9 repelling beads joined by 12 springs

Classical beads a to i move in three dimensions. Each of the springs ab, ai, bc, be, bf, cd, de, ef, eh, fg, fi, gh has the energy r²/2, and each of the 36 pairs of beads adds 1/r, r being their distance. Springs can cross. Enclose the lowest energy E₀.

Bounds are rounded outwards (lower ones down, upper ones up), the best c down, and energies in other dimensions up. Gaps come from the printed bounds.

For any w > 0, 1/r ≥ m(w) − wr²/2 with m = (3/2)w^(1/3), and equality at w = 1/r³. Giving each pair a weight w leaves Σ m(w) plus a quadratic form in the positions, with the matrix Ω = L − L(w), where L is the springs' graph Laplacian and L(w) that of the weights. So Ω ⪰ 0 proves E₀ ≥ Σ m(w).

Equal weights. The degrees are 2, 4, 2, 2, 4, 4, 2, 2, 2, and det(λ − L) = λ(λ − 3)²(λ³ − 9λ² + 21λ − 12)². Its lowest nonzero root, 0.8549, must cover the eigenvalue 9w of L(w), so w = 0.09498 (rounded down) and E₀ ≥ 24.63.

Paths. There are 12, 15, 9 pairs at graph distances D = 1, 2, 3. Try w = c/D³. By Cauchy–Schwarz a pair's r² is at most D times the sum of r² along a shortest path, so it loads each spring there by c/D², shared equally among such paths. The loads, divided by c, are
ab bc de eh fg fi: 1 + 3/4 + 3/9 = 2.0833
be bf ef: 1 + 3/4 + 2/9 = 1.9722
ai cd gh: 1 + 1/4 + 1/9 = 1.3611
Loads up to 1 keep Ω ⪰ 0, so c ≈ 0.4800. The unrounded c gives m ≈ 1.1745, 0.5872, 0.3915 and E₀ ≥ 26.42. Testing Ω directly allows c = 0.5775, for 28.10.

Free weights. E is convex in the Gram matrix of the beads, so its minimum in 8 dimensions is easy to find, and its unrounded distances give the best w, here rounded down.
pairs | D | r | w | m
ab bc de eh fg fi | 1 | 1.339 | 0.416 | 1.11975
ai cd gh | 1 | 1.111 | 0.73 | 1.35062
be bf ef | 1 | 1.273 | 0.484 | 1.17771
ac dh gi | 2 | 2.397 | 0.0726 | 0.62575
ae bg bh cf df ei | 2 | 2.502 | 0.0638 | 0.59937
af bd bi ce eg fh | 2 | 1.791 | 0.174 | 0.83742
ad ag ch ci dg hi | 3 | 3.105 | 0.0334 | 0.48307
ah cg di | 3 | 3.507 | 0.0231 | 0.42720
Ω has the diagonal 0.454, 1.724, 0.454, 0.454, 1.724, 1.724, 0.454, 0.454, 0.454, and exact elimination finds only the positive pivots 0.454, 0.973, 0.195, 0.261, 0.396, 0.410, 0.01, 0.0007. So E₀ ≥ 28.9815. Weights of 14 digits (<0.01 s) give 28.988146, and with the best of 150 descents in 3D,
28.988146 ≤ E₀ ≤ 28.988147.

Relative to the upper bound, the gap is 15% with equal weights, 8.9% with paths, 3.1% with the best c and under 0.0001% with free weights. The relaxed optimum spans 2 dimensions (numerically), with Σx² = 10.5, 10.5 along its principal axes. In a ground state the form ½ Σ Ω_ij x_i·x_j of the 14-digit weights can't exceed their gap, 1×10⁻⁶. Past its lowest 3, the eigenvalues of that Ω exceed 0.34, so the squared distances from a plane sum to at most 6×10⁻⁶. In 1D the best found is 37.497.